Charge transfer with four strictly correlated electrons on 10 sites of a triangular lattice

A finite lattice model has four electrons, at most one per site. Along two unit vectors at 60°, the sites are A (0,0), B (1,0), C (0,1), D (2,1), E (0,2), F (6,0), G (5,1), H (6,1), J (5,2), K (4,3):

  A B         F
   C   D     G H
    E         J
             K

The Coulomb pair energy 60/r is rounded to w = 60, 35, 30, 23, 20, 17, 17, 15, 13, 12, 12, 11, 11, 10, 10, 10, 9 at squared distances r² = 1, 3, 4, 7, 9, 12, 13, 16, 21, 25, 27, 28, 31, 36, 37, 39, 43. For 0 ≤ x ≤ 0.7 the mean occupations are ρ = A 0.1 + x, B 0.8 − x, C 0.4, D 0.4, E x, F 0.3, G 0.7 − x, H 0.4, J 0.5, K 0.4. A plan is a mixture of configurations (lists of occupied sites) with these means, and V(x) is the least mean repulsion of any plan.

The pair energies are
   B  C  D  E  F  G  H  J  K
A 60 60 23 30 10 11  9 10 10
B    60 35 35 12 13 11 11 12
C       30 60 11 12 10 11 11
D          35 17 20 15 17 17
E             11 13 11 12 13
F                60 60 35 23
G                   60 60 35
H                      60 30
J                         60

Lower bounds. For a potential u on the sites, let c be the least of repulsion minus summed u over the 210 configurations. Averaging over a plan gives V(x) ≥ c + Σ u_i ρ_i(x), a line of slope u_A + u_E − u_B − u_G. Each u below is optimal at the stated x, and a configuration that attains c is in brackets.
1. At x = 0, u = (14, 29, 23, 11, 0, 25, 53, 41, 43, 19) has c = 112 − 93 = 19 (ADFJ) and Σuρ = 128.3 − 68x, so V ≥ 147.3 − 68x.
2. At x = 0.7, u = (34, 41, 66, 20, 42, 1, 16, 7, 11, 0) has c = 156 − 136 = 20 (ACDG) and Σuρ = 90.4 + 19x, so V ≥ 110.4 + 19x.
3. Lines 1 and 2 cross at x ≈ 0.42, where u = (34, 42, 43, 21, 19, 2, 29, 20, 24, 0) has c = 156 − 127 = 29 (ACDG) and Σuρ = 103.5 − 18x, so V ≥ 132.5 − 18x.
4. Lines 1 and 3 cross at x ≈ 0.30, where u = (14, 22, 23, 4, 0, 21, 49, 37, 39, 15) has c = 112 − 78 = 34 (ADFJ) and Σuρ = 110.7 − 57x, so V ≥ 144.7 − 57x.
5. Lines 2 and 3 cross at x ≈ 0.60, where u = (34, 41, 43, 20, 19, 1, 29, 20, 24, 0) has c = 156 − 126 = 30 (ACDG) and Σuρ = 102 − 17x, so V ≥ 132 − 17x.
6. Lines 1 and 4 cross at x ≈ 0.24, where u = (15, 27, 24, 8, 0, 26, 53, 42, 43, 19) has c = 112 − 92 = 20 (ADFJ) and Σuρ = 126.7 − 65x, so V ≥ 146.7 − 65x.
7. Lines 3 and 4 cross at x ≈ 0.31, where u = (32, 40, 41, 21, 17, 7, 34, 23, 24, 0) has c = 156 − 128 = 28 (ACDG) and Σuρ = 107.1 − 25x, so V ≥ 135.1 − 25x.
8. Lines 3 and 7 cross at x ≈ 0.37, where u = (34, 42, 43, 21, 19, 5, 32, 23, 24, 0) has c = 156 − 130 = 26 (ACDG) and Σuρ = 107.7 − 21x, so V ≥ 133.7 − 21x.

Upper bounds. At both ends, and wherever the highest line changes, a plan attains it:
x = 0: 0.3 BGHK + 0.2 BCGJ + 0.2 BDFJ + 0.1 ADGH + 0.1 BCGK + 0.1 CDFJ costs 0.3·161 + 0.2·167 + 0.2·127 + 0.1·138 + 0.1·143 + 0.1·121 = 147.3.
Lines 1 and 6, x = 0.6/3 = 0.2: 0.2 ADHK + 0.2 BCGJ + 0.2 BEFJ + 0.1 ADGH + 0.1 BCGK + 0.1 BGHK + 0.1 CDFJ costs 0.2·104 + 0.2·167 + 0.2·116 + 0.1·138 + 0.1·143 + 0.1·161 + 0.1·121 = 133.7.
Lines 6 and 4, x = 2/8 = 0.25: 0.25 ADHK + 0.25 BEFJ + 0.2 BCGJ + 0.1 ADGH + 0.1 BCGK + 0.05 CDFJ + 0.05 CGHK costs 0.25·104 + 0.25·116 + 0.2·167 + 0.1·138 + 0.1·143 + 0.05·121 + 0.05·158 = 130.45.
Lines 4 and 7, x = 9.6/32 = 0.3: 0.3 ADHK + 0.2 BCGJ + 0.2 BEFJ + 0.1 AEGH + 0.1 BCGK + 0.1 CDFJ costs 0.3·104 + 0.2·167 + 0.2·116 + 0.1·134 + 0.1·143 + 0.1·121 = 127.6.
Lines 7 and 8, x = 1.4/4 = 0.35: 0.25 ADHK + 0.2 BCGJ + 0.2 BEFJ + 0.1 AEFJ + 0.1 CDHK + 0.05 ACDG + 0.05 AEGH + 0.05 BCGK costs 0.25·104 + 0.2·167 + 0.2·116 + 0.1·108 + 0.1·113 + 0.05·156 + 0.05·134 + 0.05·143 = 126.35.
Lines 8 and 3, x = 1.2/3 = 0.4: 0.2 ADHK + 0.2 AEFJ + 0.2 BCGJ + 0.1 ADEH + 0.1 BCGK + 0.1 BEFJ + 0.1 CDHK costs 0.2·104 + 0.2·108 + 0.2·167 + 0.1·123 + 0.1·143 + 0.1·116 + 0.1·113 = 125.3.
Lines 3 and 5, x = 0.5: 0.3 AEFJ + 0.1 ADEH + 0.1 ADEJ + 0.1 ADHK + 0.1 BCGJ + 0.1 BCGK + 0.1 BCHK + 0.1 CDHK costs 0.3·108 + 0.1·123 + 0.1·127 + 0.1·104 + 0.1·167 + 0.1·143 + 0.1·134 + 0.1·113 = 123.5.
Lines 5 and 2, x = 21.6/36 = 0.6: 0.3 AEFJ + 0.1 ACDJ + 0.1 ADEH + 0.1 ADEJ + 0.1 AEHK + 0.1 BCGK + 0.1 BCHK + 0.1 CDHK costs 0.3·108 + 0.1·151 + 0.1·123 + 0.1·127 + 0.1·103 + 0.1·143 + 0.1·134 + 0.1·113 = 121.8.
x = 0.7: 0.2 ACDJ + 0.2 AEFJ + 0.1 ADEH + 0.1 ADEJ + 0.1 AEFK + 0.1 AEHK + 0.1 BCHK + 0.1 CEHK costs 0.2·151 + 0.2·108 + 0.1·123 + 0.1·127 + 0.1·97 + 0.1·103 + 0.1·134 + 0.1·135 = 123.7.
Mixing neighbouring plans attains it in between, so V is exact throughout. Its greatest sag below its end-to-end chord is 9.59, and relative to that the largest gap was 67% with 2 lines, 6.8% with 3, 4.3% with 4 to 6 and 0.89% with 7.

At a kink two potentials are optimal, so their difference stops a combination of counts n from fluctuating:
x | slope | in every optimal plan
0.2 | −68 → −65 | n(ACFH) − 2n(B) − 3n(D) = −1, and also n(BD) = 1
0.25 | −65 → −57 | 4n(E) + 3n(AC) − n(BFH) = 2, and also n(ACE) = 1
0.3 | −57 → −25 | 33n(ABC) + 32n(DE) + n(FH) = 66, and also n(ABCDE) = 2
0.35 | −25 → −21 | n(ABCE) − n(FG) = 1
0.4 | −21 → −18 | n(FGH) = 1
0.5 | −18 → −17 | n(BDF) = 1
0.6 | −17 → 19 | 23n(CE) − 13n(GHJ) = 10
For any bias b between −17 and 19, V(x) − bx is least at x = 0.6.